A Schur complement for two electrons on a cube

The bonds ⟨ij⟩ are 1–2, 1–4, 1–5, 2–3, 2–6, 3–4, 3–7, 4–8, 5–6, 5–8, 6–7, 7–8. An up and a down electron hop with amplitude −t, and have energy U on the same site and V on bonded sites. Enclose the lowest eigenvalue E₀ for
  (a) t = 2; U = −8; V = 3
  (b) t = 2; U = −8; V = 1
  (c) t = 2; U = 2; V = −1
  (d) t = 1; U = −8; V = −1

Bounds, including intermediate ones, are rounded outwards (lower ones down, upper ones up). Percentages come from the rounded numbers as printed.

(a) Let ψ depend on the particles' sites, in the order named. No off-diagonal element is positive, so by Perron–Frobenius some ground state is nonnegative and has every symmetry. Up to the site permutations (1 2 3 7 8 5)(4 6), (1 3)(5 7) and (1 6)(4 7), and exchanging the electrons, the amplitudes (with their weights) are ψ₁ on [1,1] (8), ψ₂ on [1,2] (24), ψ₃ on [1,3] (24), ψ₄ on [1,7] (8). The weight w counts the configurations that share an amplitude. H is symmetric for the squared norm Σ wψ², and ⟨H⟩ = Σ wψ(Hψ)/Σ wψ². On the amplitudes, H acts as
  (Hψ)₁ = −8ψ₁ − 12ψ₂
  (Hψ)₂ = −4ψ₁ + 3ψ₂ − 8ψ₃
  (Hψ)₃ = −8ψ₂ − 4ψ₄
  (Hψ)₄ = −12ψ₃

Single out ψ₁, which has the lowest diagonal entry. Call its index a, and write Hₐₖ for the coefficient of ψₖ in (Hψ)ₐ. The block Q of the other amplitudes has no positive off-diagonal element. So for any positive vector u, it exceeds the diagonal matrix of the ratios dₖ = (Qu)ₖ/uₖ by a sum of squares. Eliminating those amplitudes then proves H ≥ E, if E is below every dₖ and Σₖ HₐₖHₖₐ/(dₖ − E) ≤ Hₐₐ − E. With u = (1, …, 1) the ratios are −5, −12, −12, and E = −13.59 passes:
  48/(−5 + 13.59) ≤ 5.5879 ≤ −8 + 13.59 = 5.59.

For an upper bound, ψ = (19, 8, 7, 6) has Hψ = (−248, −108, −88, −84) and ⟨H⟩ = (−37696 − 20736 − 14784 − 4032)/(2888 + 1536 + 1176 + 288) = −1207/92 ≤ −13.1195. Second-order perturbation theory, Hₐₐ − Σₖ HₐₖHₖₐ/(Hₖₖ − Hₐₐ), gives −8 − 48/11 ≈ −12.364, provably too high.

Hence −13.59 ≤ E₀ ≤ −13.1195, a gap of 9.2% of the trial energy's depth below the best unsymmetrized configuration (at −8). Numerically (uncertified) E₀ ≈ −13.1252, so the lower bound has 99% of the slack.

(b) Now
  (Hψ)₁ = −8ψ₁ − 12ψ₂
  (Hψ)₂ = −4ψ₁ + ψ₂ − 8ψ₃
  (Hψ)₃ = −8ψ₂ − 4ψ₄
  (Hψ)₄ = −12ψ₃

Single out ψ₁. With u = (1, …, 1) the ratios are −7, −12, −12, and E = −14.5 passes:
  48/(−7 + 14.5) ≤ 6.4000 ≤ −8 + 14.5 = 6.5.

For an upper bound, ψ = (19, 9, 7, 6) has Hψ = (−260, −123, −96, −84) and ⟨H⟩ = (−39520 − 26568 − 16128 − 4032)/(2888 + 1944 + 1176 + 288) ≤ −13.6988. Second-order perturbation theory gives −8 − 16/3 ≈ −13.333, provably too high.

Hence −14.5 ≤ E₀ ≤ −13.6988, a gap of 14% of the trial energy's depth below the best unsymmetrized configuration (at −8). Numerically E₀ ≈ −13.6993, so the lower bound has over 99% of the slack.

(c) Now
  (Hψ)₁ = 2ψ₁ − 12ψ₂
  (Hψ)₂ = −4ψ₁ − ψ₂ − 8ψ₃
  (Hψ)₃ = −8ψ₂ − 4ψ₄
  (Hψ)₄ = −12ψ₃

Single out ψ₂. With u = (1, …, 1) the ratios are 2, −4, −12, and E = −12.2 passes:
  48/(2 + 12.2) + 64/(−4 + 12.2) ≤ 11.1852 ≤ −1 + 12.2 = 11.2.

For an upper bound, ψ = (4, 5, 5, 5) has Hψ = (−52, −61, −60, −60) and ⟨H⟩ = (−1664 − 7320 − 7200 − 2400)/(128 + 600 + 600 + 200) = −2323/191 ≤ −12.1623. Second-order perturbation theory gives −1 − 16 − 64 = −81, provably too low.

Hence −12.2 ≤ E₀ ≤ −12.1623, a gap of 0.34% of the trial energy's depth below the best unsymmetrized configuration (at −1). Numerically E₀ ≈ −12.1691, so the lower bound has 82% of the slack.

(d) Now
  (Hψ)₁ = −8ψ₁ − 6ψ₂
  (Hψ)₂ = −2ψ₁ − ψ₂ − 4ψ₃
  (Hψ)₃ = −4ψ₂ − 2ψ₄
  (Hψ)₄ = −6ψ₃

Single out ψ₁. With u = (1, …, 1) the ratios are −5, −6, −6, and E = −10.35 passes:
  12/(−5 + 10.35) ≤ 2.2430 ≤ −8 + 10.35 = 2.35.

With u = (8, 4, 3) the ratios are −3, −19/2, −8, and E = −9.78 passes:
  12/(−3 + 9.78) ≤ 1.7700 ≤ −8 + 9.78 = 1.78.

For an upper bound, ψ = (14, 4, 2, 1) has Hψ = (−136, −40, −18, −12) and ⟨H⟩ = (−15232 − 3840 − 864 − 96)/(1568 + 384 + 96 + 8) = −2504/257 ≤ −9.7431. Second-order perturbation theory gives −8 − 12/7 ≈ −9.714, provably too high.

Hence −9.78 ≤ E₀ ≤ −9.7431, a gap of 2.1% of the trial energy's depth below the best unsymmetrized configuration (at −8). Numerically E₀ ≈ −9.7471, so the lower bound has 89% of the slack.